Stacking of close-packed layers, with J₁, J₂, J₄, K and L

An infinite stack of close-packed layers has each layer in position A, B or C, unlike the one below. Let σᵢ = +1 if the step to layer i is A→B, B→C or C→A, and −1 otherwise. The energy is the sum over i of w = −J₁σᵢ₋₁σᵢ − J₂σᵢ₋₂σᵢ − J₄σᵢ₋₄σᵢ − Kσᵢ₋₄σᵢ₋₃σᵢ₋₁σᵢ − Lσᵢ₋₅σᵢ₋₄σᵢ₋₁σᵢ. Bound the least energy per layer, E₀, over all sequences, for (J₁, J₂, J₄, K, L) = (−3, −1, −1, −1, −1), (1, −2, 1, 2, −2) and (2, 1, −1, −2, −1).

Call a layer h if its two neighbours have the same position, and c otherwise. Then σ changes sign exactly at the h layers, so the letters fix every term. A sequence is a walk v → v′ on 16 states, the last four symbols, and w(x) is the cost of appending x. For any function u, u(v′) − u(v) telescopes, so E₀ ≥ min [w + u(v′) − u(v)] over all steps. Any cycle's mean cost is an upper bound, and the best u reaches the minimum mean cycle.

For (−3, −1, −1, −1, −1), no step is cheaper than appending h to cccc, so E₀ ≥ −3 − 1 − 1 − 1 − 1 = −7. Howard's policy iteration chooses one step p from each state, at first the cheapest. It keeps the best cycle, reroutes the states that miss it, and solves u(v) = w − (cycle mean) + u(v′) along p. The next round takes the steps of least w + u(v′). The table gives each round's p, after rerouting, and its u.

v | w(c) | w(h) | p₁ | u₁ | p₂ | u₂
cccc | 7 | −7 | h | −48/5 | h | −50/7
ccch | 3 | −3 | h | −22/5 | h | −2
cchc | 5 | −5 | h | −28/5 | h | −22/7
cchh | 5 | −5 | h | −16/5 | h | −6/7
chcc | 3 | −3 | h | −18/5 | h | −10/7
chch | 3 | −3 | h | −12/5 | h | 0
chhc | 5 | −5 | h | −18/5 | h | −10/7
chhh | 1 | −1 | h | 0 | h | 16/7
hccc | 5 | −5 | h | −38/5 | h | −36/7
hcch | 1 | −1 | h | −12/5 | c | −2/7
hchc | 3 | −3 | h | −18/5 | h | −8/7
hchh | 3 | −3 | h | −6/5 | h | 8/7
hhcc | 1 | −1 | h | −8/5 | c | −16/7
hhch | 1 | −1 | h | −2/5 | c | 12/7
hhhc | 3 | −3 | h | −8/5 | h | 4/7
hhhh | −1 | 1 | c | −4/5 | c | 10/7

Gaps are relative to the full range of the energy per layer, from the minimum to the maximum mean cycle, 62/7.
Round 1: repeating (hchhh) = 15R gives E₀ ≤ −9/5. The worst step, hhcc → hccc, gives E₀ ≥ 1 − 38/5 + 8/5 = −5, a gap of 36%.
Round 2: repeating (hhhchch) = 14H gives E₀ ≤ −13/7. Take u = u₂. Then no excess Δ = w + u(v′) − u(v) + 13/7 is negative:

v | u | Δ(c) | Δ(h)
cccc | −50/7 | 62/7 | 0
ccch | −2 | 26/7 | 0
cchc | −22/7 | 60/7 | 0
cchh | −6/7 | 44/7 | 0
chcc | −10/7 | 8/7 | 0
chch | 0 | 26/7 | 0
chhc | −10/7 | 6 | 0
chhh | 16/7 | 8/7 | 0
hccc | −36/7 | 34/7 | 0
hcch | −2/7 | 0 | 2/7
hchc | −8/7 | 32/7 | 0
hchh | 8/7 | 16/7 | 0
hhcc | −16/7 | 0 | 20/7
hhch | 12/7 | 0 | 2/7
hhhc | 4/7 | 2 | 0
hhhh | 10/7 | 0 | 20/7

Δ vanishes along hhhh → hhhc → hhch → hchc → chch → hchh → chhh → hhhh, which repeats (chchhhh), the polytype 14H with layers ABCBABABACABAB, so E₀ = (3J₁ + J₂ + J₄ + K + L)/7 = −13/7. No other cycle ties. A cheapest fault, …(chchhhh) chhhh (chchhhh)…, pays 2/7 on hhch → hchh. Now vary L alone. As E₀ is concave, certificates at the crossings and limits (not shown) prove the whole table.

a ground state | E₀ | range
(cccchhhh) = 24R | L | L ≤ −3
(ccchhhh) = 7H | (5L − 6)/7 | −3 ≤ L ≤ −3/2
(chchhhh) = 14H | (L − 12)/7 | −3/2 ≤ L ≤ −5/6
(chhhh) = 15R | (−10 − L)/5 | −5/6 ≤ L ≤ −5/8
(chhh) = 8H | (−5 − 2L)/2 | L ≥ −5/8

For (1, −2, 1, 2, −2), no step is cheaper than appending c to hchh, so E₀ ≥ −1 − 2 − 1 − 2 − 2 = −8.

v | w(c) | w(h) | p₁ | u₁ | p₂ | u₂ | p₃ | u₃ | p₄ | u₄
cccc | 0 | 0 | h | 22/5 | h | 8/3 | h | 8 | h | 6
ccch | −2 | 2 | c | 6/5 | h | −2/3 | h | 4 | c | 2
cchc | 2 | −2 | h | 0 | c | 0 | h | 0 | h | 0
cchh | −4 | 4 | c | −34/5 | c | −6 | c | −2 | c | −2
chcc | 6 | −6 | h | −28/5 | h | −16/3 | h | −4 | h | −4
chch | 0 | 0 | c | −6/5 | h | −20/3 | h | −2 | h | −2
chhc | 4 | −4 | h | −6 | h | −16/3 | h | −2 | h | −2
chhh | 2 | −2 | h | 4 | h | 4/3 | h | 6 | h | 6
hccc | −4 | 4 | c | 18/5 | c | 2 | c | 8 | c | 6
hcch | −6 | 6 | c | −14/5 | c | −8/3 | c | −2 | c | −2
hchc | −2 | 2 | c | −22/5 | c | −4 | c | −2 | c | −2
hchh | −8 | 8 | c | −54/5 | c | −10 | c | −6 | c | −6
hhcc | 2 | −2 | h | −8/5 | h | −4/3 | h | 0 | h | 0
hhch | −4 | 4 | c | −26/5 | c | −14/3 | c | −2 | c | −2
hhhc | 0 | 0 | c | 8/5 | h | −4/3 | h | 2 | h | 2
hhhh | −2 | 2 | c | 14/5 | c | 0 | c | 4 | c | 4

Gaps are relative to the full range, 15/2.
Round 1: repeating (hcchc) = 15R gives E₀ ≤ −16/5. The worst step, chch → hchh, gives E₀ ≥ −54/5 + 6/5 = −48/5, a gap of 85%.
Round 2: repeating (chc) = 6H gives E₀ ≤ −10/3. The worst step, cchc → chch, gives E₀ ≥ −2 − 20/3 = −26/3, a gap of 71%.
Round 3: repeating (hhchcchc) = 8H gives E₀ ≤ −4. The worst step, ccch → cchc, gives E₀ ≥ −2 − 4 = −6, a gap of 27%.
Round 4: repeating (hhchcchc) = 8H gives E₀ ≤ −4. Take u = u₄. Then no excess Δ = w + u(v′) − u(v) + 4 is negative:

v | u | Δ(c) | Δ(h)
cccc | 6 | 4 | 0
ccch | 2 | 0 | 2
cchc | 0 | 2 | 0
cchh | −2 | 0 | 16
chcc | −4 | 20 | 0
chch | −2 | 4 | 0
chhc | −2 | 10 | 0
chhh | 6 | 2 | 0
hccc | 6 | 0 | 4
hcch | −2 | 0 | 10
hchc | −2 | 0 | 6
hchh | −6 | 0 | 24
hhcc | 0 | 12 | 0
hhch | −2 | 0 | 4
hhhc | 2 | 2 | 0
hhhh | 4 | 0 | 6

Δ vanishes along hhch → hchc → chcc → hcch → cchc → chch → hchh → chhc → hhch, which repeats (cchchhch), the polytype 8H with layers ABCACBCB, so E₀ = (J₂ − K + 2L)/2 = −4. No other cycle ties. A cheapest fault, …(cchchhch) cchcchchhch (cchchhch)…, pays 2 on cchc → chcc. Now vary J₄ alone.

a ground state | E₀ | range
(ccch) = 8H | (3 + 2J₄)/2 | J₄ ≤ −31/4
(cch) = 6H | (J₄ − 11)/3 | −31/4 ≤ J₄ ≤ −1
(cchchhch) = 8H | −4 | −1 ≤ J₄ ≤ 5
(c) = 3C | 1 − J₄ | J₄ ≥ 5

For (2, 1, −1, −2, −1), no step is cheaper than appending c to hhcc, so E₀ ≥ −2 − 1 − 1 − 2 − 1 = −7.

v | w(c) | w(h) | p₁ | u₁ | p₂ | u₂
cccc | 1 | −1 | h | 0 | h | 0
ccch | 1 | −1 | h | −2 | h | −2
cchc | −1 | 1 | c | 2 | c | 2
cchh | 3 | −3 | h | −4 | h | −4
chcc | −5 | 5 | c | 0 | c | 0
chch | −1 | 1 | c | 2 | c | 2
chhc | −3 | 3 | c | −2 | c | −2
chhh | −3 | 3 | c | −4 | c | −4
hccc | −1 | 1 | c | 2 | c | 2
hcch | −1 | 1 | c | 4 | h | 0
hchc | −3 | 3 | c | 0 | c | 0
hchh | 1 | −1 | h | −2 | h | −2
hhcc | −7 | 7 | c | −2 | c | −2
hhch | −3 | 3 | c | 0 | c | 0
hhhc | −5 | 5 | c | −4 | c | −4
hhhh | −5 | 5 | c | −6 | c | −6

Gaps are relative to the full range, 8.
Round 1: repeating (hhhcccc) = 14H gives E₀ ≤ −3. The worst step, hcch → cchh, gives E₀ ≥ 1 − 4 − 4 = −7, a gap of 50%.
Round 2: repeating (hhhcccc) = 14H gives E₀ ≤ −3. Take u = u₂. Then no excess Δ = w + u(v′) − u(v) + 3 is negative:

v | u | Δ(c) | Δ(h)
cccc | 0 | 4 | 0
ccch | −2 | 8 | 0
cchc | 2 | 0 | 4
cchh | −4 | 8 | 0
chcc | 0 | 0 | 8
chch | 2 | 0 | 0
chhc | −2 | 0 | 8
chhh | −4 | 0 | 4
hccc | 2 | 0 | 0
hcch | 0 | 4 | 0
hchc | 0 | 0 | 8
hchh | −2 | 4 | 0
hhcc | −2 | 0 | 12
hhch | 0 | 0 | 4
hhhc | −4 | 0 | 12
hhhh | −6 | 0 | 8

Δ vanishes along chhh → hhhc → hhcc → hccc → ccch → cchh → chhh, which repeats (ccchhh), the polytype 12H with layers ABCABABACBAB, so E₀ = (J₄ + 3K + L − J₂)/3 = −3. Other cycles, such as (cccchhh) = 14H, have no excess either. In all, 8 steps on 7 states lie on such cycles. The largest eigenvalue of their adjacency matrix is the root 1.1128 of x⁷ − x − 1, whose logarithm, 0.107, is the residual entropy per layer. Now vary J₂ alone.

a ground state | E₀ | range
(ch) = 4H | J₂ | J₂ ≤ −2
(ccchhh) = 12H | (−8 − J₂)/3 | −2 ≤ J₂ ≤ 1
(cccchhh) = 14H | (−18 − 3J₂)/7 | 1 ≤ J₂ ≤ 8
(c) = 3C | 2 − J₂ | J₂ ≥ 8